Raising a lower bound a few Pauli strings at a time: one Se–H σ bond and two lone pairs of hydrogen selenide with its Se–H3 bond stretched to 2.20 Å

Hydrogen selenide (H₂Se, SMILES [SeH2]), with its Se–H3 bond stretched from 1.44 to 2.20 Å. We keep 6 electrons in 4 atom-centred combinations of RHF/def2-SVP orbitals, and freeze the other 30. They are 1 = s(Se), 2 = p(Se→H3), 3 = s(H3), 4 = pz(Se).

Let a_p and b_p remove an up and a down electron from orbital p, and E_pq = a_p†a_q + b_p†b_q. Then H = Σ h_pq E_pq + ½ Σ (pq|rs) (E_pq E_rs − δ_qr E_ps) is defined by these rounded integrals, with h_pq = h_qp and (pq|rs) = (qp|rs) = (rs|pq). Any others are set to zero. That can drop small repulsion integrals, apart from their mean field, which we add to h. With that and the rounding, this H is only a model of the active space. Energies are in millihartree.
h11 = −2583, h22 = −2199, h33 = −1671, h44 = −2128, h12 = −138, h13 = −38, h23 = −83
(11|11) = 518, (11|22) = 417, (11|33) = 217, (11|44) = 420, (22|22) = 449, (22|33) = 280, (22|44) = 382, (33|33) = 671, (33|44) = 222, (44|44) = 424
(12|12) = 74, (13|13) = 2, (14|14) = 83, (23|23) = 8, (24|24) = 27
(11|12) = −11, (11|13) = 4, (11|23) = −13, (22|12) = 36, (22|13) = 3, (33|12) = 45, (33|13) = −14, (44|12) = 9, (44|13) = 2, (44|23) = −6
(12|13) = −8, (12|23) = 10, (14|24) = 11

Number the spin orbitals so that c_p = a_p and c_(p+4) = b_p. The Jordan–Wigner transformation gives each a qubit, with c_j = Z_1⋯Z_(j−1)(X_j + iY_j)/2, so that its occupation is (1 − Z_j)/2. Then H is the average of this sum and its image under the exchange of up and down, j ↔ j + 4:
−6224.5 + 1349.5 Z1 + 950 Z2 + 621.5 Z3 + 947 Z4 − 77 Y1Y2 − 77 X1X2 − 98 Y2Y3 − 98 X2X3 + 171.5 Z1Z2 + 107.5 Z1Z3 + 168.5 Z1Z4 + 129.5 Z1Z5 + 208.5 Z1Z6 + 108.5 Z1Z7 + 210 Z1Z8 + 3.5 Y1Y3 + 3.5 X1X3 + 136 Z2Z3 + 177.5 Z2Z4 + 112.25 Z2Z6 + 140 Z2Z7 + 191 Z2Z8 + 111 Z3Z4 + 167.75 Z3Z7 + 111 Z3Z8 + 106 Z4Z8 − 43 Y1Z2Y3 − 43 X1Z2X3 + 2.5 Z1Y2Y3 + 2.5 Z1X2X3 + 5.5 Y1Y2Z5 + 5.5 X1X2Z5 + 6.5 Z1Y6Y7 + 6.5 Z1X6X7 − 22.5 Y1Y2Z3 + Y1Y2Z4 − 18 Y1Y2Z6 − 22.5 Y1Y2Z7 − 4.5 Y1Y2Z8 − 22.5 X1X2Z3 + X1X2Z4 − 18 X1X2Z6 − 22.5 X1X2Z7 − 4.5 X1X2Z8 + 3 Y2Y3Z4 + 3 Y2Y3Z8 + 3 X2X3Z4 + 3 X2X3Z8 − 2 Y1Z2Y3Z5 − 2 X1Z2X3Z5 + 18.5 Y1Y2Y5Y6 + 37 Y1Y2X5X6 + 5 Y1Y2Y6Y7 + 5 Y1Y2X6X7 − Y1Z2Y3Z4 − 1.5 Y1Z2Y3Z6 + 7 Y1Z2Y3Z7 − Y1Z2Y3Z8 + 18.5 X1X2X5X6 + 5 X1X2Y6Y7 + 5 X1X2X6X7 − X1Z2X3Z4 − 1.5 X1Z2X3Z6 + 7 X1Z2X3Z7 − X1Z2X3Z8 + 2 Y2Y3Y6Y7 + 4 Y2Y3X6X7 + 2 X2X3X6X7 − 4 Y1Z2Y3Y5Y6 − 4 X1Z2X3Y5Y6 − 4 Y1Z2Y3X5X6 − 4 X1Z2X3X5X6 + 0.5 Y1Z2Y3Y5Z6Y7 + Y1Z2Y3X5Z6X7 + 0.5 X1Z2X3X5Z6X7 + 6.75 Y2Z3Y4Y6Z7Y8 + 13.5 Y2Z3Y4X6Z7X8 + 6.75 X2Z3X4X6Z7X8 + 5.5 Y1Z2Z3Y4Y6Z7Y8 + 5.5 Y1Z2Z3Y4X6Z7X8 + 5.5 X1Z2Z3X4Y6Z7Y8 + 5.5 X1Z2Z3X4X6Z7X8 + 20.75 Y1Z2Z3Y4Y5Z6Z7Y8 + 41.5 Y1Z2Z3Y4X5Z6Z7X8 + 20.75 X1Z2Z3X4X5Z6Z7X8

E₀ is the lowest energy of this finite-basis H for N↑ = 3 up and N↓ = 3 down electrons. ⟨H⟩ is linear in the moments, the expectation values of Pauli strings. As H is real, we can take the state to be real. Then strings with an odd number of Y's have moment zero, and so do those that change N↑ by an odd number. We also average the state over the exchange, so that images have the same moment. Minimizing ⟨H⟩ over all values of the moments that meet a chosen set of necessary conditions is a semidefinite program, and gives a lower bound (the moment or sum-of-squares hierarchy, or bootstrap).

The conditions that we impose are:
- Box bounds: every moment is within ±1.
- The square O†O has ⟨O†O⟩ ≥ 0 for every real combination O of the operators in a chosen basis, so that their moment matrix ⟨A†B⟩ is positive semidefinite. The basis can hold 1 and any string that is quadratic in the fermions: a single Z, or X or Y on each of two qubits with Z's between them, times i if it has one Y. The matrix has two blocks: mixed, for those that change N↑ by one, and same-spin, for the others. A moment enters the program when it first appears in H or in a condition, so a larger basis can bring new unknowns. So we test a candidate on the known part of its matrix, leaving out the operators whose products with it are new moments.
- Sum rules: ⟨(2N↑ − 6)P⟩ = ⟨(2N↓ − 6)P⟩ = 0 for every operator P that the basis can hold, where 2N↑ = 4 − Z1 − Z2 − Z3 − Z4 and 2N↓ = 4 − Z5 − Z6 − Z7 − Z8.

This H is small enough to diagonalize, so we do that first. To make a trial state, we take the main kets of the exact lowest state, and optimize and round their amplitudes. This trial state, which we don't normalize, gives an upper bound. Its kets give the qubits in order, with Z = 1 on 0 and Z = −1 on 1.
ψ = 100|10111101⟩ + 100|11011011⟩ + 56|11011101⟩ + 52|10111011⟩ + 8|01111101⟩ + 8|11010111⟩ − 5|01110111⟩ − 3|01111011⟩ − 3|10110111⟩
Its energy is U ≈ −8304.969. By the gap we mean U minus the lower bound, and by a gain or loss a rise or fall of the lower bound. We also use E₀ to judge our progress and decide when to stop.

We start with these operators in the basis:
Block same-spin: all but iY5X6, Y5Y6, iY5Z6X7, Y5Z6Y7, iY5Z6Z7X8, Y5Z6Z7Y8, X5X6, iX5Y6, X5Z6X7, iX5Z6Y7, X5Z6Z7X8, iX5Z6Z7Y8, iY6X7, Y6Y7, iY6Z7X8, Y6Z7Y8, X6X7, iX6Y7, X6Z7X8, iX6Z7Y8, iY7X8, Y7Y8, X7X8 and iX7Y8
The bound is then −8565.3.

At each step we look for single operators or small groups that would rule out the current minimizer, and shortlist them, mainly by cheap estimates that use ψ. We try each candidate by solving again, and keep the one that raises the bound most per operator. Those that we show or work through are picked afterwards: the winner, and a sample that favours large gains and violations. Choices are made before rounding, and ties or very near ties are broken arbitrarily. Gains, losses and computed bounds follow from the rounded gaps, so a very small gain or loss shows as zero. Moments, matrix entries, weights and other diagnostics are each rounded from unrounded values, so they can disagree in the last digits, or show as zero when small. Numbers are computed in floating point unless they are called proved. Proved bounds are rounded outwards, and the windows between them come from the printed numbers. By the minimizer we mean the optimal moments, taken near their analytic centre if they aren't unique.

The dual solution is a certificate: it writes ⟨H⟩ as the bound plus nonnegative terms, such as weighted squares. A term's slack is its value in ψ, so the slacks add up to the gap and show where the bound, or ψ, falls short. In a tight certificate, an operator's square can therefore have a large weight only if the operator nearly annihilates ψ. A certificate's split into squares isn't unique, so squares that we quote in different places can come from different splits.

Step 1. The gap is 260.3. We try 22 candidates, and show 8.
(a) The minimizer has ⟨Y2Y3Y6Y7⟩ = −1 (0.99 in ψ; coefficient 2 in ⟨H⟩, counting every term with this moment), ⟨Z1Y2Y3⟩ = −0.83 and ⟨Z1Y6Y7⟩ = −0.89. For O = Y2Y3 + Y6Y7 + 0.9 Z1,
⟨O†O⟩ = 2.81 + 2⟨Y2Y3Y6Y7⟩ + 1.8⟨Z1Y2Y3⟩ + 1.8⟨Z1Y6Y7⟩ = 2.81 − 2.00 − 1.49 − 1.60 = −2.28, against 1.8 in ψ.
Adding Y6Y7 would bring in 8 new moments, and constrain ⟨Y2Y3X6X7⟩, ⟨Y1Y2Y6Y7⟩, ⟨X1X2Y6Y7⟩ and ⟨Y2Y3Y6Y7⟩, whose box-bound terms have slack 8 + 5 + 5 + 4 = 22. It gains 19.3.
(b) The minimizer has ⟨Y2Y3X6X7⟩ = −1 (0.99 in ψ; coefficient 4 in ⟨H⟩), ⟨Y2Y3⟩ = 0.83 and ⟨X2X3⟩ = 0.83. For O = iX2Z3Z4Z5Z6Y7 + iY3Z4Z5X6 − 0.9 X2Z3Z4Z5X6,
⟨O†O⟩ = 2.81 + 2⟨Y2Y3X6X7⟩ − 1.8⟨Y2Y3⟩ − 1.8⟨X2X3⟩ = 2.81 − 2.00 − 1.49 − 1.49 = −2.17, against 1.8 in ψ.
Adding X2Z3Z4Z5X6, iX2Z3Z4Z5Z6Y7 and iY3Z4Z5X6 would constrain ⟨Y2Y3X6X7⟩, whose box-bound term has slack 8. They gain 5.3. The new minimizer satisfies this square mainly by moving ⟨Y2Y3X6X7⟩ from −1 to 0.31.
Gains from other candidates: Y5Y6 → 69.0; Y5Y6 and X5X6 → 104.7; Y5Z6Y7 → 9.6; Y5Z6Z7Y8 → 69.5; X5Z6Z7X8 → 69.5; X6X7 → 19.3.
We keep Y5Z6Z7Y8.

Step 2. The gap is 190.8. We try 23 candidates, and show 7.
Terms with most slack, taking at most one from each block: 37(1 + ⟨Y1Y2X5X6⟩) has 36; 21(1 + ⟨X1Z2Z3X4X5Z6Z7X8⟩) has 21.
(a) The minimizer has ⟨Y1Y2Y6Y7⟩ = −1 (0.01 in ψ; coefficient 5 in ⟨H⟩), ⟨Y1Y2Y5Y6⟩ = −1 (−0.02 in ψ; coefficient 18.5 in ⟨H⟩), ⟨Y1Y2X5X6⟩ = −1 (−0.02 in ψ; coefficient 37 in ⟨H⟩), ⟨Z1Z2⟩ = 0.05 and ⟨Y1Y3⟩ = 0.00. For O = Y5Y6 + 0.6 Y1Y2 + 0.6 X1X2 + 0.6 Y2Y3,
⟨O†O⟩ = 2.08 + 1.2⟨Y1Y2Y5Y6⟩ + 1.2⟨Y1Y2X5X6⟩ + 1.2⟨Y1Y2Y6Y7⟩ − 0.72⟨Z1Z2⟩ + 0.72⟨Y1Y3⟩ = 2.08 − 1.20 − 1.20 − 1.20 − 0.04 + 0.00 = −1.56, against 2.0 in ψ.
Adding Y5Y6 would bring in 5 new moments, and constrain ⟨Y1Y2X5X6⟩, ⟨Y1Y2Y5Y6⟩, ⟨Y1Y2Y6Y7⟩, ⟨Y1Y2X6X7⟩ and 2 more, whose box-bound terms have slack 36 + 18 + 5 + 5 + 8 = 72. It gains 64.3.
(b) The minimizer has ⟨Y2Y3Y6Y7⟩ = −1 (0.99 in ψ; coefficient 2 in ⟨H⟩), ⟨Z1Y2Y3⟩ = −0.81 and ⟨Z1Y6Y7⟩ = −0.84. For O = Y2Y3 + Y6Y7 + 0.9 Z1,
⟨O†O⟩ = 2.81 + 2⟨Y2Y3Y6Y7⟩ + 1.8⟨Z1Y2Y3⟩ + 1.8⟨Z1Y6Y7⟩ = 2.81 − 2.00 − 1.46 − 1.51 = −2.16, against 1.8 in ψ.
Adding Y6Y7 would bring in 7 new moments, and constrain ⟨Y2Y3X6X7⟩, ⟨Y1Y2Y6Y7⟩, ⟨X1X2Y6Y7⟩ and ⟨Y2Y3Y6Y7⟩, whose box-bound terms have slack 8 + 5 + 5 + 4 = 22. It gains 18.7.
Gains from other candidates: Y5Y6 and X5X6 → 101.2; iY5Z6Z7X8 → 2.1; X5X6 → 64.3; X5Z6Z7X8 → 35.4; X2Z3Z4Z5X6, iX2Z3Z4Z5Z6Y7 and iY3Z4Z5X6 → 5.1.
We keep Y5Y6.

Step 3. The gap is 126.5. We try 20 candidates, and show 10.
Terms with most slack: 21(1 + ⟨X1Z2Z3X4X5Z6Z7X8⟩) has 21; 19(1 + ⟨X1X2X5X6⟩) has 18; 14(1 + ⟨Y2Z3Y4X6Z7X8⟩) has 14.
(a) The minimizer has ⟨Y2Y3X6X7⟩ = −1 (0.99 in ψ; coefficient 4 in ⟨H⟩), ⟨Z1Y2Y3⟩ = −0.79 and ⟨Z1X6X7⟩ = −0.80. For O = X2X3 + Y6Y7 + 0.9 Z5,
⟨O†O⟩ = 2.81 + 2⟨Y2Y3X6X7⟩ + 1.8⟨Z1X6X7⟩ + 1.8⟨Z1Y2Y3⟩ = 2.81 − 2.00 − 1.44 − 1.42 = −2.05, against 1.8 in ψ.
Adding Y6Y7 would bring in 7 new moments, and constrain ⟨Y2Y3X6X7⟩, ⟨X1X2Y6Y7⟩ and ⟨Y2Y3Y6Y7⟩, whose box-bound terms have slack 8 + 5 + 4 = 17. It gains 13.5.
(b) The minimizer has ⟨X1Z2Z3X4X5Z6Z7X8⟩ = −1 (0.00 in ψ; coefficient 20.75 in ⟨H⟩), ⟨X1Z2Z3X4Y6Z7Y8⟩ = −1 (0.00 in ψ; coefficient 5.5 in ⟨H⟩), ⟨Z1Z4⟩ = 0.92, ⟨X1X2Z4⟩ = −0.05, ⟨Y1Z2Z3Y4Y6Z7Y8⟩ = −0.04 and ⟨Y1Z2Z3Y4X5Z6Z7X8⟩ = −0.18. For O = X5Z6Z7X8 + 0.6 X1Z2Z3X4 + 0.6 Y2Z3Y4 + 0.6 Y5Z6Z7Y8,
⟨O†O⟩ = 2.08 + 1.2⟨X1Z2Z3X4X5Z6Z7X8⟩ + 1.2⟨X1Z2Z3X4Y6Z7Y8⟩ − 1.2⟨Z1Z4⟩ + 0.72⟨X1X2Z4⟩ + 0.72⟨Y1Z2Z3Y4X5Z6Z7X8⟩ + 0.72⟨Y1Z2Z3Y4Y6Z7Y8⟩ = 2.08 (diagonal) − 3.70 (cross terms) = −1.62, against 0.85 in ψ.
Adding X5Z6Z7X8 would bring in 7 new moments, and constrain ⟨X1Z2Z3X4X5Z6Z7X8⟩, ⟨X1Z2Z3X4Y6Z7Y8⟩ and ⟨X1Z2Z3X4X6Z7X8⟩, whose box-bound terms have slack 21 + 6 + 6 = 33. It gains 39.4.
Gains from other candidates: Y5Z6Y7 → 5.7; iY5Z6Z7X8 → 4.7; X5X6 → 36.9; iX5Y6 → 2.3; X5Z6X7 → 5.2; X6X7 → 13.5; X6Z7X8 → 19.2; iX2Z3Z4Z5Z6Y7, iY3Z4Z5X6 and Y3Z4Z5Z6Y7 → 4.9.
We keep X5Z6Z7X8. To see why X5Z6Z7X8 and Y5Z6Z7Y8 go together, note that X5Z6Z7X8|10111101⟩ = −Y5Z6Z7Y8|10111101⟩. So this ket of ψ is annihilated by X5Z6Z7X8 + Y5Z6Z7Y8. Its square averages to 0.015 in ψ, against 1.0 for X5Z6Z7X8 alone. The new certificate has X5Z6Z7X8 in the square of Y1Z2Z3Y4 + X1Z2Z3X4 + 0.91 Y5Z6Z7Y8 + 0.91 X5Z6Z7X8 + …, with weight 11, and its cross terms with X5Z6Z7X8 supply all of the coefficient 20.75 of ⟨X1Z2Z3X4X5Z6Z7X8⟩ in ⟨H⟩.

Step 4. The gap is 87.1. We try 17 candidates, and show 9.
Terms with most slack: 19(1 + ⟨X1X2X5X6⟩) has 18; 14(1 + ⟨Y2Z3Y4X6Z7X8⟩) has 14.
(a) The minimizer has ⟨X1X2X6X7⟩ = −1 (0.01 in ψ; coefficient 5 in ⟨H⟩), ⟨X1X2X5X6⟩ = −1 (−0.02 in ψ; coefficient 18.5 in ⟨H⟩), ⟨X1Z2X3X5X6⟩ = 1 (0.04 in ψ; coefficient −4 in ⟨H⟩) and ⟨X1X3⟩ = 0.01. For O = X5X6 + 0.6 X1X2 − 0.6 X1Z2X3 + 0.6 X2X3,
⟨O†O⟩ = 2.08 + 1.2⟨X1X2X5X6⟩ − 1.2⟨X1Z2X3X5X6⟩ + 1.2⟨X1X2X6X7⟩ + 0.72⟨X1X3⟩ = 2.08 − 1.20 − 1.20 − 1.20 + 0.01 = −1.51, against 2.0 in ψ.
Adding X5X6 would bring in 4 new moments, and constrain ⟨X1X2X5X6⟩, ⟨X1X2Y6Y7⟩, ⟨X1X2X6X7⟩, ⟨Y1Z2Y3X5X6⟩ and ⟨X1Z2X3X5X6⟩, whose box-bound terms have slack 18 + 5 + 5 + 4 + 4 = 36. It gains 36.2.
(b) The minimizer has ⟨X1X2Y6Y7⟩ = −1 (0.01 in ψ; coefficient 5 in ⟨H⟩). For O = X1Z2Z3Z4Z5X6 − 0.7 Y2Z3Z4Y5 − 0.7 Y2Z3Z4Z5Z6Y7,
⟨O†O⟩ = 1.98 + 1.4⟨X1X2X5X6⟩ + 1.4⟨X1X2Y6Y7⟩ = 1.98 − 1.40 − 1.40 = −0.82, against 2.0 in ψ.
Adding X1Z2Z3Z4Z5X6, Y2Z3Z4Y5 and Y2Z3Z4Z5Z6Y7 would constrain ⟨X1X2X5X6⟩ and ⟨X1X2Y6Y7⟩, whose box-bound terms have slack 18 + 5 = 23. They gain 4.3.
Gains from other candidates: X5X6, Y6Y7 and X6X7 → 49.0; iX5Y6 → 1.4; Y6Y7 → 13.8; Y6Z7Y8 → 14.2; Y6Z7Y8 and X6Z7X8 → 21.5; X6X7 → 13.8; iX1Z2Z3Z4Y5, iX1Z2Z3Z4Z5Z6Y7 and iY2Z3Z4Z5X6 → 4.3.
We keep X5X6.

Step 5. The gap is 50.9. We try 17 candidates, and show 9.
Terms with most slack: 14(1 + ⟨Y2Z3Y4X6Z7X8⟩) has 14; 4.0(1 + ⟨Y2Y3X6X7⟩) has 8.
(a) The minimizer has ⟨Y2Z3Y4X6Z7X8⟩ = −1 (0.00 in ψ; coefficient 13.5 in ⟨H⟩) and ⟨Z4⟩ = −0.99. For O = iX4Z5Y6 + 0.7 iY2Z3Z4Z5Z6Z7X8 + 0.7 Y4Z5Y6,
⟨O†O⟩ = 1.98 + 1.4⟨Y2Z3Y4X6Z7X8⟩ + 1.4⟨Z4⟩ = 1.98 − 1.40 − 1.39 = −0.81, against 0.58 in ψ.
Adding iY2Z3Z4Z5Z6Z7X8, Y4Z5Y6 and iX4Z5Y6 would constrain ⟨Y2Z3Y4X6Z7X8⟩, whose box-bound term has slack 14. They gain 9.5.
(b) The minimizer has ⟨Y2Z3Y4Y6Z7Y8⟩ = −1 (0.00 in ψ; coefficient 6.75 in ⟨H⟩) and ⟨Z2Z4⟩ = 0.03. For O = Y6Z7Y8 + 0.7 Y2Z3Y4 + 0.7 X2Z3X4,
⟨O†O⟩ = 1.98 + 1.4⟨Y2Z3Y4Y6Z7Y8⟩ + 1.4⟨Y2Z3Y4X6Z7X8⟩ − 0.98⟨Z2Z4⟩ = 1.98 − 1.40 − 1.40 − 0.03 = −0.85, against 2.0 in ψ.
Adding Y6Z7Y8 would bring in 6 new moments, and constrain ⟨Y2Z3Y4X6Z7X8⟩ and ⟨Y2Z3Y4Y6Z7Y8⟩, whose box-bound terms have slack 14 + 7 = 21. It gains 14.8.
Gains from other candidates: Y5Z6Y7 → 1.4; iX5Y6 → 0.4; X5Z6X7 → 1.4; Y6Y7 → 10.2; Y6Z7Y8 and X6Z7X8 → 22.0; X6X7 → 10.2; X6Z7X8 → 14.8.
We keep Y6Z7Y8.

Step 6. The gap is 36.1. We try 22 candidates, and show 9.
Terms with most slack: 4.0(1 + ⟨Y2Y3X6X7⟩) has 8; 6.8(1 + ⟨X2Z3X4X6Z7X8⟩) has 7.
(a) The minimizer has ⟨Y2Y3X6X7⟩ = −1 (0.99 in ψ; coefficient 4 in ⟨H⟩), ⟨Z1Y2Y3⟩ = −0.77 and ⟨Z1X6X7⟩ = −0.79. For O = X2X3 + Y6Y7 + 0.9 Z5,
⟨O†O⟩ = 2.81 + 2⟨Y2Y3X6X7⟩ + 1.8⟨Z1X6X7⟩ + 1.8⟨Z1Y2Y3⟩ = 2.81 − 2.00 − 1.42 − 1.39 = −2.00, against 1.8 in ψ.
Adding Y6Y7 would bring in 5 new moments, and constrain ⟨Y2Y3X6X7⟩ and ⟨Y2Y3Y6Y7⟩, whose box-bound terms have slack 8.0 + 4.0 = 12.0. It gains 9.3.
(b) The minimizer has ⟨Y2Y3⟩ = 0.77 and ⟨X2X3⟩ = 0.77. For O = iY2Z3Z4Z5Z6X7 + iX3Z4Z5Y6 + 0.9 Y2Z3Z4Z5Y6,
⟨O†O⟩ = 2.81 + 2⟨Y2Y3X6X7⟩ − 1.8⟨X2X3⟩ − 1.8⟨Y2Y3⟩ = 2.81 − 2.00 − 1.39 − 1.39 = −1.97, against 1.8 in ψ.
Adding Y2Z3Z4Z5Y6, iY2Z3Z4Z5Z6X7 and iX3Z4Z5Y6 would constrain ⟨Y2Y3X6X7⟩, whose box-bound term has slack 8.0. They gain 4.6.
Gains from other candidates: Y5Z6Y7 and X5Z6X7 → 2.0; iX5Y6 → 0.2; iY6Z7X8 → 1.6; X6X7 → 9.3; X6Z7X8 → 7.2; iY2Z3Z4Z5Z6X7, iX3Z4Z5Y6 and X3Z4Z5Z6X7 → 4.6; iX2Z3Z4Z5Z6Y7, iY3Z4Z5X6 and Y3Z4Z5Z6Y7 → 4.6.
We keep Y6Y7.

Step 7. The gap is 26.81. We try 21 candidates, and show 9.
Terms with most slack: 6.8(1 + ⟨X2Z3X4X6Z7X8⟩) has 7; the square of X2Z3X4 + 0.61 Y6Z7Y8 − 0.57 iX2Z3Y4 + 0.52 Y2Z3Y4 + … with weight 11 has 5.
(a) The minimizer has ⟨X2Z3X4X6Z7X8⟩ = −1 (0.00 in ψ; coefficient 6.75 in ⟨H⟩) and ⟨Z4⟩ = −0.89. For O = X2Z3X4 − 0.7 iX2Z3Y4 + 0.7 X6Z7X8,
⟨O†O⟩ = 1.98 + 1.4⟨Z4⟩ + 1.4⟨X2Z3X4X6Z7X8⟩ = 1.98 − 1.25 − 1.40 = −0.67, against 0.58 in ψ.
Adding X6Z7X8 would bring in 5 new moments, and constrain ⟨X2Z3X4X6Z7X8⟩, whose box-bound term has slack 6.8. It gains 7.28.
(b) The minimizer has ⟨X1Z2X3X5Z6X7⟩ = −1 (−0.02 in ψ; coefficient 0.5 in ⟨H⟩), ⟨Y1Z2Y3X5Z6X7⟩ = −1 (−0.02 in ψ; coefficient 1 in ⟨H⟩), ⟨Z1⟩ = −0.98, ⟨Z3⟩ = 0.01 and ⟨Z1Z3⟩ = −0.03. For O = X1Z2X3 + X5Z6X7 − 0.6 iY1Z2X3 + 0.6 Y1Z2Y3,
⟨O†O⟩ = 2.72 + 2⟨X1Z2X3X5Z6X7⟩ + 1.2⟨Z1⟩ − 1.2⟨Z1Z3⟩ + 1.2⟨Y1Z2Y3X5Z6X7⟩ − 0.72⟨Z3⟩ = 2.72 − 2.00 − 1.18 + 0.04 − 1.20 − 0.01 = −1.63, against 1.5 in ψ.
Adding X5Z6X7 would bring in 4 new moments, and constrain ⟨Y1Z2Y3X5Z6X7⟩ and ⟨X1Z2X3X5Z6X7⟩, whose box-bound terms have slack 1.0 + 0.5 = 1.5. It gains 1.80.
Gains from other candidates: Y5Z6Y7 → 1.76; Y5Z6Y7 and X5Z6X7 → 2.48; X6X7 → 2.53; X7X8 → 0.31; iX7Y8 → 0.05; iX2Z3Z4Z5Y6, iY4Z5Z6Z7X8 and X4Z5Z6Z7X8 → 3.44; X2Z3Z4Z5Z6Z7X8, Y4Z5Y6 and iX4Z5Y6 → 3.44.
We keep X6Z7X8. The new certificate has X6Z7X8 in the square of Y2Z3Y4 + X2Z3X4 + 0.57 Y6Z7Y8 + 0.57 X6Z7X8 + …, with weight 5.9, and its cross terms with X6Z7X8 supply all of the coefficient 6.75 of ⟨X2Z3X4X6Z7X8⟩ in ⟨H⟩.

Step 8. The gap is 19.53. We try 18 candidates, and show 7.
Terms with most slack: the square of X1X2 + Y1Y2 − 0.96 iY1X2 + 0.96 iX1Y2 + … with weight 32 has 5; 2.0(1 + ⟨X2X3X6X7⟩) has 4.0; 1.0(1 + ⟨Y1Z2Y3X5Z6X7⟩) has 1.0.
(a) The minimizer has ⟨X2X3X6X7⟩ = −1 (0.99 in ψ; coefficient 2 in ⟨H⟩) and ⟨X2X3⟩ = 0.75. For O = iX2Z3Z4Z5Y6 + iY3Z4Z5Z6X7 − 0.9 X2Z3Z4Z5Z6X7,
⟨O†O⟩ = 2.81 + 2⟨X2X3X6X7⟩ − 3.6⟨X2X3⟩ = 2.81 − 2.00 − 2.70 = −1.89, against 1.8 in ψ.
Adding iX2Z3Z4Z5Y6, X2Z3Z4Z5Z6X7 and iY3Z4Z5Z6X7 gains 2.22.
(b) The minimizer has ⟨Y1Z2Y3X5Z6X7⟩ = −1 (−0.02 in ψ; coefficient 1 in ⟨H⟩), ⟨Y1Z2Y3Y5Z6Y7⟩ = −1 (−0.02 in ψ; coefficient 0.5 in ⟨H⟩), ⟨Z1⟩ = −0.98, ⟨Z3⟩ = 0.00 and ⟨Z1Z3⟩ = −0.03. For O = X1Z2X3 + Y5Z6Y7 − 0.6 iY1Z2X3 + 0.6 Y1Z2Y3,
⟨O†O⟩ = 2.72 + 2⟨Y1Z2Y3X5Z6X7⟩ + 1.2⟨Z1⟩ − 1.2⟨Z1Z3⟩ + 1.2⟨Y1Z2Y3Y5Z6Y7⟩ − 0.72⟨Z3⟩ = 2.72 − 2.00 − 1.18 + 0.04 − 1.20 + 0.00 = −1.62, against 1.5 in ψ.
Adding Y5Z6Y7 would bring in the new moments ⟨Y1Z2Y3X6X7⟩, ⟨Y1Z2Y3Y7Y8⟩ and ⟨Y1Z2Y3X7X8⟩. It gains 1.76.
Gains from other candidates: iY6Z7X8 → 0.00; X6X7 → 2.53; iX6Z7Y8 → 0.00; Y7Y8 → 0.25; iX2Z3Z4Z5Y6, Y3Z4Z5Y6 and iY3Z4Z5Z6X7 → 2.22.
We keep X6X7. The new certificate has X6X7 in the square of iY1X2 − iX1Y2 − 0.64 X2X3 − 0.55 X6X7 + 1.06 + …, with weight 2.8, and its cross terms with X6X7 supply all of the coefficient 2 of ⟨X2X3X6X7⟩ in ⟨H⟩.

If a square averages to −v at the minimizer, forcing it up to zero should raise the bound by about kv²/2, where k is its stiffness. A new operator often gains more than that, since it allows other squares too. One extra solve gives the stiffness of every square: 1/k = gᵀ(∇²Φ)⁻¹g, where g is the gradient of that average with respect to the independent moments, and Φ = −μ Σ log det is the interior-point solver's barrier, summed over the blocks and scalar inequalities, at the central path's point with μ = gap/200. These estimates can be a poor guide, so we leave them out at steps where box bounds account for much of the gap.

Step 9. The gap is 17.00. We try 18 candidates, and show 8.
The off-diagonal moments that lower the minimizer's energy most, relative to ψ, are ⟨Y1Y2X5X6⟩ = −0.12 (−0.02 in ψ; coefficient 37 in ⟨H⟩), ⟨Y2Z3Y4X6Z7X8⟩ = −0.29 (0.00 in ψ; coefficient 13.5 in ⟨H⟩) and ⟨Y2Y3X6X7⟩ = 0.18 (0.99 in ψ; coefficient 4 in ⟨H⟩).
add | lowest eigenvector of the enlarged matrix | eigenvalue −v | eigenvector's square in ψ | k | kv²/2 | gain
Y5Z6Y7 | 0.6 Y5Z6Y7 + 0.5 Y1Z2Y3 + 0.5 X1Z2X3 + 0.2 X5X6 + … | −0.87 | 0.27 | 7.5 | 2.8 | 1.79
Y5Z6Y7, X5Z6X7 | 0.5 Y1Z2Y3 + 0.5 X1Z2X3 + 0.5 Y5Z6Y7 + 0.5 X5Z6X7 + … | −1.4 | 0.35 | 5.8 | 5.7 | 2.49
X5Z6X7 | 0.6 X5Z6X7 + 0.5 Y1Z2Y3 + 0.5 X1Z2X3 + 0.2 Y5Y6 + … | −0.87 | 0.27 | 7.5 | 2.8 | 1.79
iY6Z7X8, iX6Z7Y8, iX7Y8 | 0.5 Y6Z7Y8 + 0.4 X6Z7X8 + 0.4 Y2Z3Y4 + 0.4 X2Z3X4 + … | −0.059 | 0.16 | 130 | 0.23 | 0.24
Y7Y8 | 0.5 Y2Z3Y4 + 0.5 X2Z3X4 + 0.5 X6Z7X8 + 0.3 Y7Y8 + … | −0.045 | 0.19 | 300 | 0.30 | 0.25
iY1Z2Z3Z4X5, Y1Z2Z3Z4Y5, X3Z4Z5Z6X7 | 0.7 Y1Z2Z3Z4Y5 − 0.5 X3Z4Z5Z6X7 + 0.5 iY1Z2Z3Z4X5 | −0.40 | 0.30 | 25 | 2.0 | 0.78
Y1Z2Z3Z4Y5, iX1Z2Z3Z4Y5, iY3Z4Z5Z6X7 | 0.7 iX1Z2Z3Z4Y5 + 0.5 iY3Z4Z5Z6X7 + 0.5 Y1Z2Z3Z4Y5 | −0.40 | 0.30 | 6.9 | 0.55 | 0.39
Y1Z2Z3Z4Z5Z6Y7, iX1Z2Z3Z4Z5Z6Y7, iY3Z4X5 | 0.7 iX1Z2Z3Z4Z5Z6Y7 + 0.5 iY3Z4X5 + 0.5 Y1Z2Z3Z4Z5Z6Y7 | −0.40 | 0.30 | 25 | 2.0 | 0.78
We keep Y5Z6Y7.

Step 10. The gap is 15.21. We try 17 candidates, and show 6.
Gains from some candidates: X5Z6X7 → 0.70; iY6Z7X8 → 0.00; Y7Y8 → 0.25; Y7Y8 and X7X8 → 0.31; Y1Z2Z3Z4Y5, iX1Z2Z3Z4Y5 and iY3Z4Z5Z6X7 → 0.39; X1Z2Z3Z4Z5Z6X7, iY3Z4X5 and Y3Z4Y5 → 0.39.
A larger group can help where its members can't. So when progress is slow, we may also add many of a block's operators at once, and repeatedly drop those that the certificate needs least. Of the groups along the way that are small enough for one step (never over 14) and keep over 15% of the gain that the pruning starts with, we take the one that gains most per operator. Blocks that lack fewer than four operators are left out. A dash means that the operators added gain too little to be worth pruning, or that pruning left no such group. In block mixed the pruning starts from only 40 of the missing operators.
block | missing operators | gain from all | group left by pruning | its gain | per operator
same-spin | 15 | 1.02 | – | – | –
mixed | 64 | 15.11 | Y2Z3Z4Z5Y6, X2Z3Z4Z5X6, iX2Z3Z4Z5Z6Y7, iY3Z4Z5X6 | 2.72 | 0.68
We keep X5Z6X7.

Step 11. The gap is 14.51. We try 12 candidates, and show 4.
Gains from some candidates: iX5Z6Z7Y8, iY7X8 and iX7Y8 → 0.01; iY7X8 and iX7Y8 → 0.01; Y7Y8 → 0.25; X7X8 → 0.25.
We again add many operators at once and prune them. In block mixed the pruning starts from only 40 of the missing operators.
block | missing operators | gain from all | group left by pruning | its gain | per operator
same-spin | 14 | 0.32 | – | – | –
mixed | 64 | 14.41 | Y2Z3Z4Z5Y6, X2Z3Z4Z5X6, iX2Z3Z4Z5Z6Y7, iY3Z4Z5X6 | 2.71 | 0.68
We keep Y2Z3Z4Z5Y6, X2Z3Z4Z5X6, iX2Z3Z4Z5Z6Y7 and iY3Z4Z5X6.

Step 12. The gap is 11.80. We try 28 candidates, and show 7.
Terms with most slack: the square of Y2Z3Y4 + X2Z3X4 + 0.64 Y6Z7Y8 + 0.64 X6Z7X8 + … with weight 5.1 has 5.3.
Off the diagonal, the energy is lowered most by ⟨Y2Z3Y4X6Z7X8⟩ = −0.31 (0.00 in ψ; coefficient 13.5 in ⟨H⟩), ⟨Y1Y2X5X6⟩ = −0.10 (−0.02 in ψ; coefficient 37 in ⟨H⟩), ⟨Y1Z2Z3Y4X5Z6Z7X8⟩ = −0.06 (0.00 in ψ; coefficient 41.5 in ⟨H⟩) and ⟨Y2Z3Y4Y6Z7Y8⟩ = −0.31 (0.00 in ψ; coefficient 6.75 in ⟨H⟩).
Gains from some candidates: iX6Z7Y8 → 0.00; Y7Y8 → 0.22; X7X8 → 0.22; iY2Z3Z4Z5X6 → 0.46; iY2Z3Z4Z5X6, iX2Z3Z4Z5Y6 and X2Z3Z4Z5Z6X7 → 1.26; Y2Z3Z4Z5Z6Y7, iX2Z3Z4Z5Y6 and X2Z3Z4Z5Z6X7 → 1.13; iX2Z3Z4Z5Y6 and iY3Z4Z5Z6X7 → 0.77.
We again add many operators at once and prune them. In block mixed the pruning starts from only 40 of the missing operators.
block | missing operators | gain from all | group left by pruning | its gain | per operator
same-spin | 14 | 0.26 | – | – | –
mixed | 60 | 11.70 | iY2Z3Z4Z5X6, iX2Z3Z4Z5Y6 | 1.25 | 0.63
We keep iY2Z3Z4Z5X6 and iX2Z3Z4Z5Y6.

In tables, O combines the new operators, and perhaps some already in the basis, so that its square has a negative average at the minimizer.

Steps 13 and 14, showing only what we keep:
step | gap | add | O | ⟨O†O⟩ | in ψ | gain
13 | 10.55 | X2Z3Z4Z5Z6X7, Y3Z4Z5Z6Y7, X3Z4Z5Z6X7 | Y3Z4Z5Z6Y7 − 0.9 iX2Z3Z4Z5Y6 + 0.9 iY3Z4Z5X6 + 0.7 X2Z3Z4Z5Z6X7 − 0.6 X3Z4Z5Z6X7 − 0.5 iY2Z3Z4Z5X6 | −0.23 | 0.041 | 2.14
14 | 8.41 | iY1Z2Z3Z4X5, Y1Z2Z3Z4Y5, X3Z4Z5X6 | Y1Z2Z3Z4Y5 + 0.9 iY1Z2Z3Z4X5 − 0.7 X2Z3Z4Z5X6 + 0.5 iX2Z3Z4Z5Z6Y7 − 0.5 X3Z4Z5Z6X7 + 0.1 X3Z4Z5X6 | −0.064 | 0.047 | 1.60

With 22 operators added, the bound is −8311.78 and the gap is 6.81. We stop here to keep the program small.

Gains from completing one block: same-spin → 2.22; mixed → 6.71.
Putting every allowed operator into the basis would leave a gap of 0.098.

A cheaper search takes the candidate with the highest score per operator at each step, without trying the others. Let −v be the lowest eigenvalue that the candidate's block would have at the minimizer, and s the average in ψ of that eigenvector's square. From the same start, each score picks up to 14 operators, and stops sooner if it finds no candidate that fits. These are its picks, and the gap after each:
By the violation v: Y6Y7 → 241.0; X6X7 → 227.6; Y5Z6Z7Y8 → 159.0; X5Z6Z7X8 → 122.7; Y5Y6 → 65.3; X5Z6X7 → 59.6; Y6Z7Y8 → 46.3; X5X6 → 22.49; Y5Z6Y7 → 21.79; X6Z7X8 → 14.51; Y7Y8 → 14.26; X7X8 → 14.19.
By the relative violation v/(v + s): Y5Z6Z7Y8 → 190.8; iY5Z6Z7X8 → 188.7; X5Z6Z7X8 → 155.4; Y6Y7 → 136.1; X6X7 → 122.7; Y5Y6 → 65.3; X5Z6X7 → 59.6; X5X6 → 36.3; Y5Z6Y7 → 35.6; X6Z7X8 → 21.79; Y6Z7Y8 → 14.51; iX5Z6Z7Y8 → 14.51; iY6Z7X8 → 14.51; iX6Z7Y8 → 14.30.
By their product v²/(v + s): Y6Y7 → 241.0; X6X7 → 227.6; Y5Z6Z7Y8 and X5Z6Z7X8 → 122.7; Y5Y6 → 65.3; X5Z6X7 → 59.6; Y6Z7Y8 → 46.3; X5X6 → 22.49; Y5Z6Y7 → 21.79; X6Z7X8 → 14.51; Y7Y8 and X7X8 → 14.19.
The search above, which also added many operators at once and pruned them, left 11.80 after 14 operators.

The sum-of-squares certificate for the conditions that we chose, rounded to rational numbers and verified in exact arithmetic, proves E₀ ≥ −8311.78. These are some of its main squares:
weight | operator | slack
1664 | Y2Z3Y4 + iY2Z3X4 + 0.99 iX2Z3Y4 − 0.99 X2Z3X4 + … | 0.02
417 | iY3X4 + 0.99 Y3Y4 − 0.99 X3X4 + 0.99 iX3Y4 + … | 0.02
86 | iX1Y2 + 0.98 Y1Y2 − 0.42 Y1Z2Y3 − 0.39 iX1Z2Y3 + … | 1.7
66 | Z3 − 0.82 iX2Y3 + 0.78 Z7 − 0.45 Y2Y3 + … | 0.4
66 | Y1Z2Z3Y4 + 0.88 iX1Z2Z3Y4 + 0.31 Y5Z6Z7Y8 + 0.31 X5Z6Z7X8 + … | 0.4
26 | Y1Z2Z3Z4Y5 + 0.98 iY1Z2Z3Z4X5 − 0.47 X2Z3Z4Z5X6 + 0.36 iX2Z3Z4Z5Y6 + … | 0.6
Note that Y2Z3Y4|10111101⟩ = −iY2Z3X4|10111101⟩. So this ket of ψ is annihilated by Y2Z3Y4 + iY2Z3X4. Its square averages to 0 in ψ, against 1.0 for Y2Z3Y4 alone.
Note that iY3X4|10111101⟩ = −Y3Y4|10111101⟩. So this ket of ψ is annihilated by iY3X4 + Y3Y4. Its square averages to 0 in ψ, against 1.0 for iY3X4 alone.
Note that iX1Y2|10111101⟩ = −Y1Y2|10111101⟩. So this ket of ψ is annihilated by iX1Y2 + Y1Y2. Its square averages to 0.015 in ψ, against 1.0 for iX1Y2 alone.

With the trial state, we have proved −8311.78 ≤ E₀ ≤ −8304.96, a window of 6.82. Our earlier diagonalization gave E₀ ≈ −8305.07, so the lower bound is off by 6.71 and the upper by 0.11.